Bounds on the lowest ²Σ⁺ and ⁴Σ⁺ levels of LiHeH³⁺ (line with spacings R and 5R/4, R = 1.25 bohr)

Three electrons move in the continuum around fixed nuclei: H, Li and He lie on a line in that order, with spacings R and 5R/4, where R = 1.25. In atomic units Ĥ = h₁ + h₂ + h₃ + 1/r₁₂ + 1/r₁₃ + 1/r₂₃, with h = −∇²/2 − 1/r_H − 3/r_Li − 2/r_He. Energies omit the nuclear repulsion, 3/1.25 + 6/1.5625 + 2/2.8125 ≈ 6.951. The point group is C∞v, of whose rotations about the z axis only multiples of 45° are used to sort the states. In each of the sectors ²Σ⁺ (totally symmetric) and ⁴Σ⁺, the levels are E₀ ≤ E₁ ≤ …, with each multiplet counted once. Enclose E₀.

Bounds are rounded outwards (lower ones and ρ down, upper ones up). Percentage gaps come from the printed numbers.

The simplest bound unites the centres. With the hydrogen-like g_A = −∇²/2 − 6/r_A, h = (1/6)g_H + (1/2)g_Li + (1/3)g_He, so dropping the repulsion and filling each g's shells gives at least −40.5 for doublets (1s² 2s) and −27 for quartets (1s 2s 2p). The states of h below −0.81 are counted by the eigenvalues above 1 of its Birman–Schwinger kernel. Expanding that in 1950 Sturmians, with a bound on the rest, shows that eigenvalue number 32 is at most 0.97, so there are only 31: 11×σ + 6×π + 3×δ + φ. Gaussian orbitals |i⟩ approximate those, and 3×σ + 2×π more allow for correlation. Bounds on their residuals prove h ≥ Σ eᵢ|i⟩⟨i| − 0.81(1 − P), where P projects on all 38. These are the main ones used below, with their radius about the centre of charge, their mean inverse distance from each kind of centre (which shows where they sit) and their e:

orbital | √⟨r²⟩ | ⟨1/r_H⟩ | ⟨1/r_Li⟩ | ⟨1/r_He⟩ | e
1σ | 0.654 | 0.80 | 2.98 | 0.66 | −6.598
2σ | 1.35 | 0.43 | 0.79 | 2.00 | −4.242
3σ | 1.69 | 1.39 | 0.97 | 0.49 | −3.020
1π | 1.45 | 0.58 | 0.90 | 0.61 | −2.799
4σ | 1.8 | 0.50 | 0.82 | 0.77 | −2.271
5σ | 2.5 | 0.40 | 0.52 | 0.67 | −1.844
1δ | 2.4 | 0.41 | 0.51 | 0.44 | −1.617
6σ | 3.2 | 0.55 | 0.52 | 0.34 | −1.461
1φ | 3.6 | 0.29 | 0.33 | 0.31 | −1.021

Without repulsion a configuration has its bare energy, the sum of its e. Bazley's projection restores part of the repulsion: by Cauchy–Schwarz, 1/r₁₂ is at least the operator that is (Q r₁₂ Q)⁻¹ on a set Q of orbital pairs and 0 elsewhere. One use of it is to split Ĥ into pairs, as half the sum of hᵢ + hⱼ + 2/rᵢⱼ. Each term is then above −9.556 (³Σ⁺) as a triplet and −10.296 (¹Σ⁺) as a singlet. That gives (3/4)(−9.556 − 10.296) ≥ −14.889 for doublets, which have on average 3/2 pairs of each kind, and (3/2)(−9.556) ≥ −14.334 for quartets, whose three pairs are all triplets. With the three projected repulsions kept together, a state with an electron outside P is only known to lie above the other two electrons' bound plus that electron's −0.81. That is a ceiling on the bounds, at −11.639 − 0.81 = −12.449 for doublets and −10.186 − 0.81 = −10.996 for quartets. With all pairs in Q, the sectors with the lowest bounds are:

sector | lowest configuration | bare | configurations | E₀ ≥
²Σ⁺ | (1σ)² 2σ | −6.598 − 6.598 − 4.242 = −17.438 | 2189 | −14.551
²Π | (1σ)² 1π | −6.598 − 6.598 − 2.799 = −15.995 | 3086 | −13.061
²Δ | (1σ)² 1δ | −6.598 − 6.598 − 1.617 = −14.813 | 2243 | ceiling
²Φ | (1σ)² 1φ | −6.598 − 6.598 − 1.021 = −14.217 | 1483 | ceiling
⁴Σ⁺ | 1σ 2σ 3σ | −6.598 − 4.242 − 3.020 = −13.860 | 906 | −12.091
⁴Π | 1σ 2σ 1π | −6.598 − 4.242 − 2.799 = −13.639 | 1444 | −11.731
⁴Δ | 1σ 2σ 1δ | −6.598 − 4.242 − 1.617 = −12.457 | 1030 | ceiling
⁴Σ⁻ | 1σ (1π)² | −6.598 − 2.799 − 2.799 = −12.196 | 710 | ceiling
⁴Φ | 1σ 2σ 1φ | −6.598 − 4.242 − 1.021 = −11.861 | 674 | ceiling

The next bare energies in ²Σ⁺ are (1σ)² 3σ at −16.216, (1σ)² 4σ at −15.467 and 1σ (2σ)² at −15.082. The next bare energies in ⁴Σ⁺ are 1σ 2σ 4σ at −13.111, 1σ 2σ 5σ at −12.684 and 1σ 2σ 6σ at −12.301. With Q limited to pairs of the lowest orbitals (53 s in all), the ceiling and the first two levels' bounds are:

orbitals | ²Σ⁺ ceiling | E₀ ≥ | E₁ ≥ | ⁴Σ⁺ ceiling | E₀ ≥ | E₁ ≥
2 | −12.635 | −14.846 | −14.805 | −11.040 | −13.251 | −12.502
3 | −12.605 | −14.772 | −14.067 | −11.031 | −12.493 | −12.189
5 | −12.599 | −14.767 | −14.061 | −11.031 | −12.493 | −12.189
8 | −12.580 | −14.736 | −13.615 | −11.027 | −12.181 | −12.062
13 | −12.574 | −14.708 | −13.444 | −11.014 | −12.160 | −11.666
18 | −12.562 | −14.692 | −13.416 | −11.011 | −12.140 | −11.415
31 | −12.555 | −14.678 | −13.403 | −11.007 | −12.130 | −11.408
34 | −12.546 | −14.665 | −13.392 | −11.006 | −12.125 | −11.398
38 | −12.449 | −14.551 | −13.264 | −10.996 | −12.091 | −11.382

For a normalized ψ of K symmetrized correlated Gaussians, λ = ⟨Ĥ⟩ is an upper bound and r = (Ĥ − λ)ψ is the residual. If λ < ρ ≤ E₁, then (Ĥ − E₀)(Ĥ − ρ) ≥ 0, which gives Temple's E₀ ≥ λ − ‖r‖²/(ρ − λ). Even with half its kinetic energy, h is certified to stay above −12. So with T the electrons' kinetic energy and any s > 0, Ĥ + c ≥ (T + s)/2 for c = 36 + s/2. Dividing the product by Ĥ + c discounts the residual's short wavelengths, and gives the weighted bound E₀ ≥ λ − μ(ρ + c)/(ρ − λ) for a certified μ ≥ 2⟨r|(T + s)⁻¹|r⟩. Both norms are rounded up far enough to cover the rounding of λ.

²Σ⁺ has ρ = −13.264, s = 10 and c = 41:

K | λ | ‖r‖² | μ | Temple's bound | weighted bound | seconds
4 | −14.181 | 30.6 | 0.257 | −47.6 | −21.955 | 0.3
8 | −14.283 | 23.0 | 0.109 | −36.9 | −17.250 | 0.7
16 | −14.336 | 16.0 | 0.0574 | −29.3 | −15.822 | 1.4
32 | −14.360 | 10.5 | 0.0192 | −23.95 | −14.846 | 3.8
64 | −14.368 | 5.08 | 0.00547 | −18.97 | −14.506 | 13
128 | −14.3704 | 2.97 | 0.00134 | −17.06 | −14.4040 | 46
256 | −14.37093 | 1.47 | 0.000287 | −15.70 | −14.37813 | 170

In the last row ρ − λ = 1.10693, so the weighted bound subtracts 0.000287·27.736/1.10693 ≤ 0.00720.

⁴Σ⁺ has ρ = −11.382, s = 10 and c = 41:

K | λ | ‖r‖² | μ | Temple's bound | weighted bound | seconds
4 | −11.798 | 23.4 | 0.244 | −68.1 | −29.171 | 0.3
8 | −11.936 | 21.6 | 0.148 | −51.0 | −19.849 | 0.6
16 | −12.009 | 14.0 | 0.0634 | −34.4 | −15.004 | 1.5
32 | −12.037 | 9.28 | 0.0219 | −26.3 | −13.028 | 4.2
64 | −12.047 | 4.72 | 0.00605 | −19.15 | −12.317 | 14
128 | −12.0502 | 2.56 | 0.00134 | −15.89 | −12.1096 | 47
256 | −12.0507 | 1.13 | 0.000292 | −13.75 | −12.0637 | 170

In the last row ρ − λ = 0.6687, so the weighted bound subtracts 0.000292·29.618/0.6687 ≤ 0.0130.

Here are the lower bounds together. In brackets is each one's gap to the best upper bound, relative to the ionization energy (the ion's ground energy, from a separate trial function, less this level's upper bound: −11.494 + 14.370 = 2.876 for ²Σ⁺) and the mean electron repulsion (1.711 for ⁴Σ⁺).

method | ²Σ⁺ | ⁴Σ⁺
united centres | −40.5 (909%) | −27 (874%)
bare | −17.438 (107%) | −13.860 (106%)
pairs | −14.889 (18%) | −14.334 (133%)
Bazley, 38 orbitals | −14.551 (6.3%) | −12.091 (2.4%)
Temple | −15.70 (46%) | −13.75 (99%)
weighted | −14.37813 (0.25%) | −12.0637 (0.76%)
E₀ ∈ | [−14.37813, −14.37093] | [−12.0637, −12.0507]

⁴Σ⁺ − ²Σ⁺ is in [2.30723, 2.32743], and the first row whose bound on ⁴Σ⁺ proves that order is "bare". Adding at least 6.951 for the centres puts ²Σ⁺ above −7.428, at least 1.794 above separated ground-state Li⁺ + He⁺ + H⁺ (at most −(3 − 5/16)² − 2 ≤ −9.222, by a screened 1s² trial function). Adding at least 6.951 for the centres puts ⁴Σ⁺ above −5.113, at least 1.887 above separated ground-state Li²⁺ + He⁺ + H (−9/2 − 2 − 1/2 = −7). The lowest doublet is ²Σ⁺, as the same methods give ²Π ≥ −13.061 and at least −12.449 in every other sector. The lowest quartet is ⁴Σ⁺, as the same methods give ⁴Π ≥ −11.731 and at least −10.996 in every other sector. The last trial functions have these means, which are not bounds (Σ runs over the electrons or their pairs, and equivalent centres are averaged):

state | kinetic energy | r₁₂ | Σ1/rᵢⱼ | Σ1/r_H | Σ1/r_Li | Σ1/r_He
²Σ⁺ | 9.611 | 1.48 | 2.828 | 2.033 | 6.032 | 3.340
⁴Σ⁺ | 8.574 | 2.11 | 1.711 | 2.533 | 4.529 | 3.107